Coupled CH₃ and CD₃ tops in 2-propanethiol

In 2-propanethiol (SMILES CC(C)S), with the dihedral H–C–S–H near 180°, top 1 is a CH₃ on C and top 2 a CD₃ on C. Let φᵢ be top i's angle from the potential's minimum, right-handed about the bond that points out to it. With pᵢ = −i∂/∂φᵢ, yᵢ = 1 − cos 3φᵢ and sᵢ = sin 3φᵢ, the model on the torus is, in cm⁻¹,

H = 5.41p₁² + 2.8p₂² − 0.09p₁p₂ + 705y₁ + 705y₂ + 69y₁y₂ − 83s₁s₂.

The potential was fitted to MP2/def2-TZVP energies of relaxed structures (rms error 10 cm⁻¹), and the kinetic terms come from the moments of inertia; the rounded numbers define H. Each pᵢ is conserved modulo 3. Let E(σ₁,σ₂) be the lowest level with pᵢ ≡ σᵢ, and bound E(0,0), E(1,0), E(0,1), E(1,1) and E(1,−1) well enough to order them. All claims are about this model, not about experiment.

Bounds, including derived ones and the separated tops' levels, are rounded outwards (lower ones down, upper ones up), unless marked ≈. The percentage comes from the printed numbers.

First separate the tops, using −0.09p₁p₂ ≥ −0.045(p₁² + p₂²), 69y₁y₂ ≥ 0 and −83s₁s₂ ≥ −41.5(s₁² + s₂²). Then H ≥ h₁ + h₂, with h₁ = 5.365p₁² + 705y₁ − 41.5s₁² and h₂ = 2.755p₂² + 705y₂ − 41.5s₂². Plane waves with a bounded tail give their two lowest levels from below: h₁ has 120.571 and 357.353 for σ = 0, and 120.571 and 357.353 for σ = ±1; h₂ has 86.825 and 258.349 for σ = 0, and 86.825 and 258.349 for σ = ±1. The sum of the two tops' lowest levels bounds a sector's lowest level. The smaller sum with one top excited, β, bounds its next level.

In every sector the separable bound is 207.396, and β = 378.92.

Against the upper bound E(0,0) ≤ 220.719626 found below, this is 13.3 too low (6.0% of E(0,0), in 400 ms), whereas the product state closest to the last Ritz vector below gives E(0,0) ≤ 220.97, 0.25 higher. Switching on one coupling at a time (uncertified), −0.09p₁p₂ moves the level by −0.0035 and leaves a slack of 1.3; 69y₁y₂ moves the level by 0.43 and leaves a slack of 0.43; −83s₁s₂ moves the level by −0.31 and leaves a slack of 12.

In waves with pᵢ = σᵢ + 3kᵢ, the diagonal is the kinetic energy plus 1479, and the elements for a step in (p₁, p₂) are −387 for ±(3, 0), −387 for ±(0, 3), 38 for ±(3, 3) and −3.5 for ±(3, −3). Keep |kᵢ| ≤ M. The Ritz vector's mean and variance, evaluated exactly, go into Temple's inequality with β. In the table it first beats the separable bound at M = 4, where it is 221.541 − 908.09/(378.92 − 221.541) ≈ 215.77 for E(0,0). Differences between sectors are taken before the levels' bounds are rounded.

M | E(0,0) | E(1,0) − E(0,0) | E(0,1) − E(0,0) | E(1,1) − E(1,−1) | time
1 | no bound | no bound | no bound | no bound | 8 ms
2 | [−13, 269] | [−291, 283] | [−286, 283] | [−301, 302] | 20 ms
3 | [185, 229] | [−46, 44] | [−45, 44] | [−49, 49] | 30 ms
4 | [215.7, 221.6] | [−7, 6] | [−7, 6] | [−8, 8] | 50 ms
5 | [220.25, 220.78] | [−0.6, 0.6] | [−0.7, 0.6] | [−0.8, 0.8] | 80 ms
6 | [220.691, 220.723] | [−0.033, 0.032] | [−0.045, 0.033] | [−0.048, 0.048] | 100 ms
7 | [220.7184, 220.7198] | [−0.0013, 0.0013] | [−0.0020, 0.0014] | [−0.0021, 0.0021] | 200 ms
8 | [220.719594, 220.719628] | [−3.2×10⁻⁵, 3.5×10⁻⁵] | [−6.0×10⁻⁵, 3.5×10⁻⁵] | [−7×10⁻⁵, 7×10⁻⁵] | 200 ms
9 | [220.719624, 220.719626] | [0.5×10⁻⁶, 1.9×10⁻⁶] | [−1.3×10⁻⁶, 0.7×10⁻⁶] | [−1.3×10⁻⁶, 1.3×10⁻⁶] | 200 ms
10 | [220.719625, 220.719626] | [1.184×10⁻⁶, 1.201×10⁻⁶] | [−1.8×10⁻⁸, 0.9×10⁻⁸] | [−1.9×10⁻⁸, 1.9×10⁻⁸] | 400 ms
11 | [220.719625, 220.719626] | [1.1920×10⁻⁶, 1.1923×10⁻⁶] | [0.3×10⁻¹⁰, 3.1×10⁻¹⁰] | [−2.0×10⁻¹⁰, 2.0×10⁻¹⁰] | 600 ms
12 | [220.719625, 220.719626] | [1.1921×10⁻⁶, 1.1922×10⁻⁶] | [2.201×10⁻¹⁰, 2.223×10⁻¹⁰] | [−1.6×10⁻¹², 1.6×10⁻¹²] | 600 ms
13 | [220.719625, 220.719626] | [1.1921×10⁻⁶, 1.1922×10⁻⁶] | [2.2165×10⁻¹⁰, 2.2167×10⁻¹⁰] | [−9×10⁻¹⁵, 9×10⁻¹⁵] | 900 ms

The sign of E(1,0) − E(0,0) is fixed at M = 9, the sign of E(0,1) − E(0,0) is fixed at M = 11 and the sign of E(1,1) − E(1,−1) stays open. The splitting E(1,0) − E(0,0) is 35.738 to 35.742 kHz. For independent tops the splittings would add; here the mean of E(1,±1) departs from that by an amount in [−1.2×10⁻¹⁴, 1.2×10⁻¹⁴].

Gaps and ratios use the printed bounds unless stated. Intermediate decimals and uncertified values are each rounded from full precision. The conclusions use the row M = 13.